The one-electron bond of charges 0.8 and 0.32, over all distances

In atomic units and in the continuum, h = −∇²/2 − 0.8/r₁ − 0.32/r₂ has the ground-state energy ε when its centres are fixed R apart. Bound E, the least value of ε + 0.256/R.

Final and intermediate bounds are rounded outwards (lower ones down, upper ones up), with their coefficients and those of P rounded in the safe direction. The gap comes from the printed bounds.

1. Local energies at a few distances. Put ξ = (r₁ + r₂)/R, η = (r₂ − r₁)/R, x = (1 − η)/2 and ψ = (ξ + c)^σ·e^(βη − pξ)P(x), with σ = 1.12R/(2p) − 1. Then hψ/ψ + 2p²/R² = (GP/P − f)/(2r₁r₂), where y = 1/(ξ + c),
f = σ[2pc + σ + 1 − 2(p(c² − 1) + cσ)y + (σ − 1)(c² − 1)y²] and GP = x(1 − x)(4(p² − β²)P + 4βP′ − P″) + (1 − 2x)((2β − 0.48R)P − P′).
By Barta's inequality, P > 0 and GP ≥ P·max f prove that h is at least −2p²/R². P comes from the power series, and a polynomial is nonnegative on [0, 1] if its coefficients' running sums are.
R = 1.3, p = 0.671: σ = 1.456/1.342 − 1 ≈ 0.084948, and c = 0.95 gives f ≤ 0.2005 − 0.0025y + 0.0076y² ≤ 0.2013 for 0 < y ≤ 1/1.95. With β = 0.3, P = 1 − 0.226x + 0.204x² has GP − 0.2013P = 0.0007 + 0.0006818x + 0.161368936x² + 0.13980652x³ − 0.293956656x⁴ ≥ 0. So R²ε ≥ −0.900482.
R = 1.8, p = 0.891: σ = 2.016/1.782 − 1 ≈ 0.13131, and c = 0.94 gives f ≤ 0.3686 − 0.0051y + 0.0133y² ≤ 0.3696 for 0 < y ≤ 1/1.94. With β = 0.4, P = 1 − 0.434x + 0.322x² − 0.02x³ + 0.037x⁴ has GP − 0.3696P = 0.0004 + 0.0013064x + 0.005687384x² + 0.008344144x³ + 0.187047592x⁴ − 0.087539132x⁵ − 0.093814388x⁶ ≥ 0. So R²ε ≥ −1.587762.
R = 2.6, p = 1.24: σ = 2.912/2.48 − 1 ≈ 0.17419, and c = 0.9 gives f ≤ 0.594 + 0.028y + 0.028y² ≤ 0.617 for 0 < y ≤ 1/1.9. With β = 0.5, P = 1 − 0.87x + 0.73x² − 0.19x³ + 0.15x⁴ has GP − 0.617P = 0.005 − 0.00105x + 0.055782x² + 0.02707x³ + 0.377642x⁴ + 0.625536x⁵ − 0.77256x⁶ ≥ 0. So R²ε ≥ −3.0752.
R = 3.8, p = 1.73: σ = 4.256/3.46 − 1 ≈ 0.23006, and c = 0.9 gives f ≤ 1.000 + 0.056y + 0.034y² ≤ 1.039 for 0 < y ≤ 1/1.9. With β = 1, P = 1 − 0.87x + 0.78x² − 0.1x³ + 0.27x⁴ has GP − 1.039P = 0.007 + 0.03041x + 0.026208x² + 0.00488x³ + 3.707182x⁴ − 1.465548x⁵ − 2.152332x⁶ ≥ 0. So R²ε ≥ −5.9858.
R = 5.7, p = 2.49: σ = 6.384/4.98 − 1 ≈ 0.28193, and c = 0.9 gives f ≤ 1.626 + 0.124y + 0.039y² ≤ 1.703 for 0 < y ≤ 1/1.9. With β = 2, P = 1 − 0.44x + 0.51x² + 0.33x³ + 0.66x⁴ + 0.95x⁵ has GP − 1.703P = 0.001 + 0.02556x − 0.014146x² + 0.08623x³ − 0.058052x⁴ + 46.198602x⁵ − 37.849484x⁶ − 8.36038x⁷ ≥ 0. So R²ε ≥ −12.4002.
R = 8.5, p = 3.6: σ = 9.52/7.2 − 1 ≈ 0.32222, and c = 0.96 gives f ≤ 2.654 − 0.017y + 0.018y² ≤ 2.654 for 0 < y ≤ 1/1.96. With β = 2.9, P = 1 − 0.934x + 0.732x² − 0.051x³ + 0.53x⁴ + 0.895x⁵ + 1.725x⁶ has GP − 2.654P = 0.001956x − 0.001728x² + 0.001554x³ + 0.02162x⁴ − 0.01693x⁵ + 142.55305x⁶ − 110.888x⁷ − 31.395x⁸ ≥ 0. So R²ε ≥ −25.92.

2. Between them. R²ε is concave, since in units of R the operator R²h is linear in R. So it lies above its chords, and for U = ε + 0.256/R:
R ≤ 0.99: the united atom gives R²ε ≥ −0.6272R², and U ≥ −0.3687.
0.99 to 1.3: R²ε ≥ 0.2979 − 0.9219R, so U ≥ 0.2979/R² − 0.6659/R ≥ −0.3687, with the minimum at R = 0.99.
1.3 to 1.8: R²ε ≥ 0.8864 − 1.3746R, so U ≥ 0.8864/R² − 1.1186/R ≥ −0.3530, with the minimum at R ≈ 1.58.
1.8 to 2.6: R²ε ≥ 1.7589 − 1.8593R, so U ≥ 1.7589/R² − 1.6033/R ≥ −0.3654, with the minimum at R ≈ 2.19.
2.6 to 3.8: R²ε ≥ 3.2311 − 2.4255R, so U ≥ 3.2311/R² − 2.1695/R ≥ −0.3642, with the minimum at R ≈ 2.98.
3.8 to 5.7: R²ε ≥ 6.843 − 3.376R, so U ≥ 6.843/R² − 3.12/R ≥ −0.3557, with the minimum at R ≈ 4.39.
5.7 to 8.5: R²ε ≥ 15.1222 − 4.8285R, so U ≥ 15.1222/R² − 4.5725/R ≥ −0.3457, with the minimum at R ≈ 6.61.
R ≥ 8.5: ε rises with R (Lieb and Simon), so U ≥ −25.92/8.5² ≥ −0.3588.
The least of these gives E ≥ −0.3687.

3. A trial state at R = 2.2. Take e^(−ξ)Y with Y = 1 + 0.65η + 0.3η². The volume element is (ξ² − η²)dξ dη. So for charges Z₁ and Z₂ and a decay rate w in ξ, ⟨h⟩ = 2⟨w²(ξ² − 1) + (1 − η²)Y′²/Y² − R(Z₁ + Z₂)ξ − R(Z₁ − Z₂)η⟩/(R²⟨ξ² − η²⟩), with separate averages over ξ and η. The weight e^(−2ξ) on ξ > 1 gives ⟨ξ⟩ = 3/2 and ⟨ξ²⟩ = 5/2. Also
Y² = 1 + 1.3η + 1.0225η² + 0.39η³ + 0.09η⁴ and (1 − η²)Y′² = 0.4225 + 0.78η − 0.0625η² − 0.78η³ − 0.36η⁴.
The weight Y² has mean 8153/6000 on |η| < 1, and gives ⟨η⟩ = 3068/8153, ⟨η²⟩ = 23129/57071 and ⟨(1 − η²)Y′²/Y²⟩ = 1978/8153. So
⟨h⟩ ≈ 2(1²·1.5 + 0.24261 − 2.464·1.5 − 1.056·0.37630)/(2.2²(2.5 − 0.40527)), and ⟨h⟩ ≤ −0.4637. Hence E ≤ −0.4637 + 0.256/2.2 ≤ −0.3473.

Result: −0.3687 ≤ E ≤ −0.3473. The gap is 78.4% of the trial state's bond energy, 0.0273. Numerical separation gives −0.3478 (uncertified), 0.0209 above the lower bound and 0.0005 below the upper. Against the separated limit −0.32, the bond is worth between 0.0273 and 0.0487. The weakest stretches start at R = 0 and 0.99.